Density-matrix conditions for a 12-site piece of the triangular lattice in the Hubbard model

The sites, with one orbital each, lie on a triangular grid:

       1   2
 3   4   5   6   7
   8       9      10
        11  12

The 17 nearest-neighbour bonds are 1–2, 3–4–5–6–7, 11–12, 1–4, 1–5, 2–5, 2–6, 3–8, 4–8, 5–9, 6–9, 7–10, 9–11 and 9–12. The Hamiltonian is H = −t Σ hᵢⱼ + Σ εᵢnᵢ + U Σ nᵢ↑nᵢ↓, where hᵢⱼ = Σσ (c†ᵢσ cⱼσ + h.c.) hops along a bond. Here t = −1 and U = 6, so energies are in units of |t|. The site energy εᵢ is 2 on site 7, and 0 elsewhere.

We bound E₀, the lowest energy of this finite lattice model with 14 electrons and any spin, by minimizing ⟨H⟩ under conditions that every two-electron density matrix obeys. The dual solutions are verified in interval arithmetic.

Bounds are rounded outwards (lower ones down, upper ones up). Gaps, gains and their percentages come from the printed numbers.

The one-electron levels are −2.087, −1.665, −1.496, −1 (twice), −0.442, −0.391, 0.254, 1.577, 2.110, 2.605 and 3.535, so 14 free electrons close a shell below a gap of 0.645. The best determinant found, which breaks spin symmetry with |n↑ − n↓| up to 0.93, gives E₀ ≤ 6.082 and a Lanczos vector of spin 0 over 627,264 determinants gives E₀ ≤ 3.969, a correlation energy of 2.113.

Averaged over spin rotations and the four permutations of the sites that preserve H, the one- and two-electron density matrices have 2967 distinct entries, which fix ⟨H⟩ and are tied by ⟨Σnᵢ⟩ = 14 and ⟨c†c(Σnᵢ − 14)⟩ = 0. Condition D asks for ⟨A†A⟩ ≥ 0 for every combination A of products cc, which gives blocks of 78 singlet and 66 triplet pairs. Alone, it lets all 91 electron pairs take the ground state of two electrons with the one-body terms divided by 13. That energy is at least −0.2906 for a singlet and −0.2886 for a triplet, so E₀ ≥ 91×(−0.2906) = −26.4446. This puts 10.76 electrons in one orbital.

Q does the same for c†c†, and G for c†c less a constant, with 144 charge and 144 spin operators. T1 and T2 ask for ⟨A†A + AA†⟩ ≥ 0 with A made of ccc or of c†cc, in which three-electron terms cancel. Here their terms lie on at most two sites or on one of the 27 connected triples. Symmetry splits the blocks further.

conditions | largest block | seconds | E₀ ≥ | gap/correlation energy
DQ | 57 | 8.8 | −0.277 | 201%
DG | 102 | 12 | 1.672 | 109%
DQG | 102 | 18 | 2.822 | 54%
DQG + T1 | 136 | 19 | 3.106 | 41%
DQG + T2 terms within a bond | 102 | 17 | 2.901 | 51%
DQG + T2 terms on any two sites | 286 | 23 | 3.144 | 39%
DQG + T1 + T2 | 418 | 51 | 3.425 | 26%

The optima found violate the missing conditions by these lowest eigenvalues, for A with a unit vector of coefficients over distinct products of spin orbitals.

optimum | Q (singlet, triplet) | G (charge, spin) | T1 (spin ½, 3/2) | T2 (spin ½, 3/2)
D | −5.4, −5.4 | −27, −65 | −5.2, −4.9 | −52, −54
DQ | imposed | −0.45, −0.60 | −0.11, −0.052 | −0.60, −0.60
DG | −0.16, −0.042 | imposed | −0.12, −0.018 | −0.14, −0.061
DQG | imposed | imposed | −0.043, −0.011 | −0.062, −0.038
DQG + T1 | imposed | imposed | imposed | −0.036, −0.034

A most violated T2 operator at the DQG optimum has 0.3%, 72.9% and 26.8% of its weight on one, two and three sites. Of the 0.603 that T1 and T2 gain together, T1 alone brings 47% and T2 within bonds 13%. Taking one block out of DQG lowers its unrounded bound by 1.071 for Q's singlets, 0.584 for G's spin block, 0.225 for D's singlets, 0.071 for G's charge block and 0.014 for Q's triplets, and by under 0.001 for D's triplets. Some of the uncertified optimal moments compare with the symmetry-averaged trial state's as follows.

moment | DQ | DQG | all five | trial state
⟨n₁⟩ | 1.145 | 1.174 | 1.168 | 1.155
⟨n₂⟩ | 1.214 | 1.193 | 1.170 | 1.050
⟨n₃⟩ | 1.204 | 1.183 | 1.188 | 1.168
⟨n₄⟩ | 1.186 | 1.216 | 1.234 | 1.243
⟨n₅⟩ | 1.238 | 1.257 | 1.258 | 1.244
⟨n₁↑n₁↓⟩ | 0.154 | 0.201 | 0.203 | 0.195
⟨n₂↑n₂↓⟩ | 0.217 | 0.216 | 0.199 | 0.097
⟨n₃↑n₃↓⟩ | 0.210 | 0.211 | 0.223 | 0.208
⟨n₄↑n₄↓⟩ | 0.193 | 0.251 | 0.281 | 0.299
⟨n₅↑n₅↓⟩ | 0.243 | 0.289 | 0.303 | 0.300
⟨h₁₂⟩ | −0.763 | −0.720 | −0.661 | −0.456
⟨h₁₄⟩ | −0.857 | −0.719 | −0.763 | −0.734
⟨h₁₅⟩ | −0.796 | −0.773 | −0.780 | −0.920
⟨h₂₅⟩ | −0.938 | −0.768 | −0.695 | −0.426
⟨h₂₆⟩ | −0.673 | −0.660 | −0.638 | −0.713
⟨S₁·S₂⟩ | −0.299 | −0.180 | −0.164 | −0.247
⟨S₁·S₄⟩ | −0.407 | −0.148 | −0.156 | −0.168
⟨S₁·S₅⟩ | −0.319 | −0.163 | −0.165 | −0.245
⟨S₂·S₅⟩ | −0.443 | −0.140 | −0.115 | 0.023
natural occupation 6 | 1.884 | 1.629 | 1.608 | 1.622
natural occupation 7 | 1.640 | 1.460 | 1.405 | 1.215
natural occupation 8 | 0.570 | 0.928 | 0.902 | 0.851
natural occupation 9 | 0.116 | 0.352 | 0.365 | 0.383

As the electron number N varies, the first three rungs give these lower bounds.

N | best determinant | trial spin | E₀ ≤ | DQ | DG | DQG | last gap/correlation energy
10 | −5.841 | 1 | −7.071 | −10.878 | −8.619 | −8.449 | 112%
11 | −4.369 | 1/2 | −5.679 | −10.194 | −7.265 | −7.081 | 107%
12 | −2.325 | 0 | −3.705 | −8.485 | −5.100 | −4.924 | 88%
13 | 1.513 | 1/2 | −0.366 | −5.026 | −2.044 | −1.564 | 64%
14 | 6.082 | 0 | 3.969 | −0.277 | 1.672 | 2.822 | 54%
15 | 10.847 | 1/2 | 8.524 | 5.112 | 6.043 | 7.829 | 30%
16 | 16.210 | 0 | 13.820 | 11.109 | 11.065 | 13.490 | 14%